Barta's bound for the Heisenberg model on a 12-site fragment of the honeycomb lattice

For 12 spins 1/2, H = Σ Sᵢ·Sⱼ over 12 bonds: 1–3, 2–6, 3–4, 4–7, 5–6, 5–8, 7–8, 7–9, 8–10, 9–11, 10–12, 11–12. Bound the lowest energy E with total Sᶻ = 0, and the step from E to the lowest energy with Sᶻ = 1.

Bounds are rounded outwards (lower ones down, upper ones up) unless marked “about”. Errors and the step's range come from the printed bounds.

Rotating the sublattice {1,4,6,8,9,12} by π about z (Marshall) makes every exchange element −1/2, so E ≥ min Hψ/ψ for any ψ > 0 on the 924 configurations with 6 spins down. By Lieb–Mattis the ground state has spin (6 − 6)/2 = 0, so E is its energy. If a counts antiparallel bonds, ψ = 1 has Hψ/ψ = 3 − a. As a is at most 12 and averages 12×2×6×6/(12×11) = 72/11, −9 ≤ E ≤ −3.545.

Take ψ = tᵃ with t = 1.38. Exchanging an antiparallel bond's spins adds −½t^(the change in a) to the diagonal energy. The worst configuration at each a:
a | configurations | down spins of the worst | Hψ/ψ
12 | 2 | {2,3,5,7,10,11} | −3 − ½(2t⁻¹ + 5t⁻² + 4t⁻³ + t⁻⁴) ≥ −5.937
11 | 4 | {1,2,5,7,10,11} | −2.5 − ½(t + 2t⁻¹ + 4t⁻² + 3t⁻³ + t⁻⁴) ≥ −5.674
10 | 28 | {1,4,6,7,10,11} | −2 − ½(3 + 4t⁻¹ + 3t⁻²) ≥ −5.737
9 | 80 | {2,3,4,5,10,11} | −1.5 − ½(t³ + t + 1 + 3t⁻¹ + 3t⁻²) ≥ −5.879
8 | 160 | {2,3,5,8,10,11} | −1 − ½(t⁴ + 4 + 2t⁻¹ + t⁻²) ≥ −5.801
7 | 196 | {2,3,7,8,9,10} | −0.5 − ½(t³ + 2t² + 2t + t⁻¹ + t⁻²) ≥ −5.724
6 | 196 | {1,2,7,8,9,10} | −½(2t³ + 2t² + 2t) ≥ −5.913
5 | 148 | {1,3,5,6,9,11} | 0.5 − ½(2t³ + 2t² + t) ≥ −4.723
4 | 86 | {2,4,6,7,9,11} | 1 − ½(t⁴ + 3t²) ≥ −3.670
3 | 20 | {1,3,4,5,7,8} | 1.5 − ½(2t³ + t²) ≥ −2.081
2 | 4 | {1,3,4,7,9,11} | 2 − ½(t⁴ + t²) ≥ −0.766
So E ≥ −5.937. Raising t worsens the row a = 6, and lowering it a = 12. Numerically, those values of a hold 1.7% and 15% of the true state's weight.

For comparison, H is the sum of the stars of 1, 2 and 3 bonds around {1,4,6,8,9,12}, with the minima −(1 + 2)/4, −(2 + 2)/4 and −(3 + 2)/4, so E ≥ −0.75 − 4×1 − 1.25 = −6.

The eigenvector certifies −5.31074 ≤ E ≤ −5.31073. Barta's and Rayleigh's bounds, each optimized, with parameters counted after symmetry and errors relative to that upper end:
  tᵃ (1 parameter): −5.929 (12%) and −5.055 (4.8%)
  a factor per bond (7 parameters): −5.758 (8.4%) and −5.196 (2.2%)
  + pairs at distance 2 (14 parameters, 0.1 s): −5.601 (5.5%) and −5.262 (0.92%)
  + all pairs (30 parameters, 0.2 s): −5.425 (2.2%) and −5.3012 (0.18%)
Rayleigh's best t is about 1.672, and at its unrounded value Barta's bound is about −9.1.

With 5 spins down, such functions give [−5.189, −5.0646]. So by them alone the singlet–triplet gap lies between −5.189 + 5.3012 = 0.1122 and −5.0646 + 5.425 = 0.3604. That sector's eigenvector certifies [−5.06917, −5.06916], and the two eigenvectors narrow the difference to [0.24156, 0.24158].